Young-diagram inequalities for an SU(3) strip with four sites, one triangle, one square and one pendant site per cell

For each n ∈ ℤ, the sites aₙ, bₙ, cₙ and dₙ have three states (colours), P swaps two sites, and

H = Σₙ [3 [P(aₙ, bₙ) + P(cₙ, cₙ₊₁)] + 2 [P(aₙ, cₙ) + P(cₙ, aₙ₊₁) + P(aₙ, dₙ) + P(dₙ, aₙ₊₁)]].

Bound the ground-state energy per cell, e, in exact rationals.

Bounds and percentage ranges are rounded outwards (lower ends down, upper ends up), but values after ≈ are rounded to the nearest. The gap and percentages come from the printed bounds.

Averaged over n, let x = ⟨P(aₙ, bₙ)⟩, y = ⟨P(aₙ, cₙ) + P(cₙ, aₙ₊₁)⟩/2, z = ⟨P(aₙ, dₙ) + P(dₙ, aₙ₊₁)⟩/2 and u = ⟨P(cₙ, cₙ₊₁)⟩, so that e = 3x + 4y + 4z + 3u. A block here is two groups of sites, with one coupling inside each and one between them. The sum P(A) of all swaps in a group equals Σ(column − row) over the boxes of its Young diagram, which has at most three rows and is written by row lengths. The swaps across are P(A; B) = P(A ∪ B) − P(A) − P(B), and α⊗β → γ gives the diagrams of A, B and A ∪ B. A block's lowest level, averaged over its images under the lattice's symmetries, is a linear inequality on the means, and a linear program combines these.

Single bonds give x ≥ −1, y ≥ −1, z ≥ −1 and u ≥ −1, so e ≥ −3 − 4 − 4 − 3 = −14. Such blocks of three gain nothing in x, y, z and u alone.

Blocks of four sites:
- P(d₁, b₂, d₂; a₂) is least for [21]⊗[1] → [211], at −2 − 0 = −2, so x + 2z ≥ −2 (the last optimum had −3).
- P(a₁, a₂; c₁, d₁) is least for [11]⊗[2] → [211], at −2 + 1 − 1 = −2, tied with [2]⊗[11] → [211] and [2]⊗[2] → [22], so y + z ≥ −1 (was −2).
- P(c₁, a₂, c₃; c₂) is least for [21]⊗[1] → [211], at −2 − 0 = −2, so y + 2u ≥ −2 (was −3).
Then e = (9/4)x + (3/4)(x + 2z) + (5/2)(y + z) + (3/2)(y + 2u) ≥ −9/4 − 3/2 − 5/2 − 3 = −37/4 = −9.25. An optimal point is x = −1, y = −1/2, z = −1/2, u = −3/4.

Blocks of five sites:
- P(d₁, b₂, c₂, d₂; a₂) is least for [22]⊗[1] → [221], at −2 − 0 = −2, tied with [31]⊗[1] → [311], so x + y + 2z ≥ −2 (was −5/2).
- P(c₁, a₂, a₃, c₃; c₂) is least for [22]⊗[1] → [221], at −2 − 0 = −2, tied with [31]⊗[1] → [311], so y + u ≥ −1 (was −5/4).
Then e = x + 2(x + y + 2z) + (y + 2u) + (y + u) ≥ −1 − 4 − 2 − 1 = −8. An optimal point is x = −1, y = 0, z = −1/2, u = −1. Such blocks of six gain nothing in x, y, z and u alone.

All two-group blocks of up to six among nine consecutive sites (ordered a₁, b₁, c₁, d₁, a₂, …), with 22 unknowns, stay at −8.

From above, take products of antisymmetrized blocks. A swap is −1 inside one, and between blocks its mean is the chance of equal colours. Periods of 1, 2 and 3 cells were searched.
- Single sites, repeated every two cells: give colour 1 to a₁, a₂, colour 2 to b₁, c₁, d₁, b₂, d₂ and colour 3 to c₂. Then x = 0, y = 0, z = 0 and u = 0, so e ≤ 0.
- Pairs, repeated every two cells: antisymmetrize a₁b₁ in colours {1, 2}, c₁c₂ in colours {1, 3} and a₂b₂ in colours {1, 2}; give colour 3 to d₁, d₂. Then x = −1, y = 1/4, z = 0 and u = (−1 + 1/2)/2 = −1/4, so e ≤ −11/4 = −2.75.
- Up to three sites, repeated every three cells: antisymmetrize c₁c₂c₃ in a singlet, d₁a₂b₂ in a singlet, d₂a₃b₃ in a singlet and d₃a₄b₄ in a singlet. Then x = −1, y = 1/3, z = (−3×1 + 3×1/3)/6 = −1/3 and u = (−2×1 + 1/3)/3 = −5/9, so e ≤ −14/3 ≈ −4.6667.

Numerically, weighted clusters of 9 sites certify e ≥ −7.092 (0.4 s for the best cluster tried), and a matrix-product state of bond dimension 32 certifies e ≤ −5.907 (4 s). The gap between the rational bounds −8 and −14/3 is 3.333, about 32% of the best upper bound's depth below the infinite-temperature energy of 14/3. By the numerical bounds, the rational lower bound's own error is 27 to 63% of that gap.

The matrix-product state has x = −0.868, y = 0.024, z = −0.410 and u = −0.586 (uncertified).

With coupling J on the x and u bonds, e = Jx + 4y + 4z + Ju. The inequalities above give:

J | optimal x, y, z, u | e ≥
0 to 2 | 0, 0, −1, −1 | −4 − J
2 to 8 | −1, 0, −1/2, −1 | −2 − 2J